Is there a bond in the 14oσ state of CH⁶⁺?

An electron in ℝ³ has H = −½Δ − 6/r_A − 1/r_B in atomic units, with A and B fixed R apart. In ξ = (r_A+r_B)/R and η = (r_B−r_A)/R, the level that becomes 14o in the united atom, 14oσ, has axial angular momentum m = 0, 2 nodes in ξ and 11 nodes in η. With its energy E(R), does W = E + 6/R have a well, or dip under its limit at infinite R?

Bounds are rounded outwards (lower ones down, upper ones up), with distances after "good to" rounded up. The percentage and the limit on t come from the printed numbers, and are rounded down.

The levels 3sσ, 4pσ, … differ only in η nodes and never cross. At large R the first 11 go to A's n = 3 to 13, so 14oσ ends at −9/98 on A, with n = 14 and parabolic numbers n₁ = 2, n₂ = 11. There W ≈ −9/98 + 5/R − 63/(2R²) − 4753/(6R³) (uncertified), which repels at long range through the charges 1 and 5 of the fragments.

With E = −2p²/R², 2r_Ar_B(H−E) is the sum of X = −∂(ξ²−1)∂ + p²(ξ²−1) − 7Rξ on ξ > 1 and Y = −∂(1−η²)∂ + p²(1−η²) − 5Rη on |η| < 1. X's third eigenvalue α and Y's twelfth β grow with p and cancel at the level, so 14oσ lies above a trial energy exactly when α + β > 0 there. On Laguerre and Legendre series, X and Y are diagonal plus a sum of squares. Dropping the squares beyond a cut gives exact floors under α and β, and zeroing the coefficients beyond it gives ceilings. At R = 55, cuts at N Laguerre and L Legendre terms give:
N | L | W ≥ | W ≤ | above −9/98?
4 | 15 | −0.2207 | 0.0019 | undecided
4 | 17 | −0.1447 | −0.0099 | undecided
5 | 19 | −0.0836 | −0.0203 | yes
5 | 21 | −0.0628 | −0.0246 | yes
6 | 24 | −0.0319 | −0.0286 | yes
6 | 27 | −0.0301 | −0.0296 | yes

By the virial theorem the product RE falls as R grows, with slope −⟨−½Δ⟩. So a floor under E at R keeps W ≥ −9/98 inwards as far as (RE + 6)/(−9/98). From R = 200:
E(200) ≥ −0.0978, so RW ≥ 200×(−0.0978) + 6 = −13.56, good to 148.
E(148) ≥ −0.101, so RW ≥ 148×(−0.101) + 6 = −8.948, good to 98.
E(98) ≥ −0.112, so RW ≥ 98×(−0.112) + 6 = −4.976, good to 55.
E(55) ≥ −0.139, so RW ≥ 55×(−0.139) + 6 = −1.645, good to 18.
E(18) ≥ −0.133, so RW ≥ 18×(−0.133) + 6 = 3.606, which isn't negative.
These 5 steps (0.1 s) prove W ≥ −9/98 for all R ≤ 200. They exclude neither a well above −9/98 nor one beyond 200. The 5/R alone would allow steps of 5/(9/98) ≈ 54.4; the first is 52, and the shortest but the last 37.

At R = 55, E ≤ −0.13883 lies at least 0.0469 under −9/98, which is at least 42.9% of the repulsion 6/55. Multiplying both charges by t and dividing R by t multiplies E by t² and the repulsion by t³, so 14oσ would dip under its limit for t < 0.429.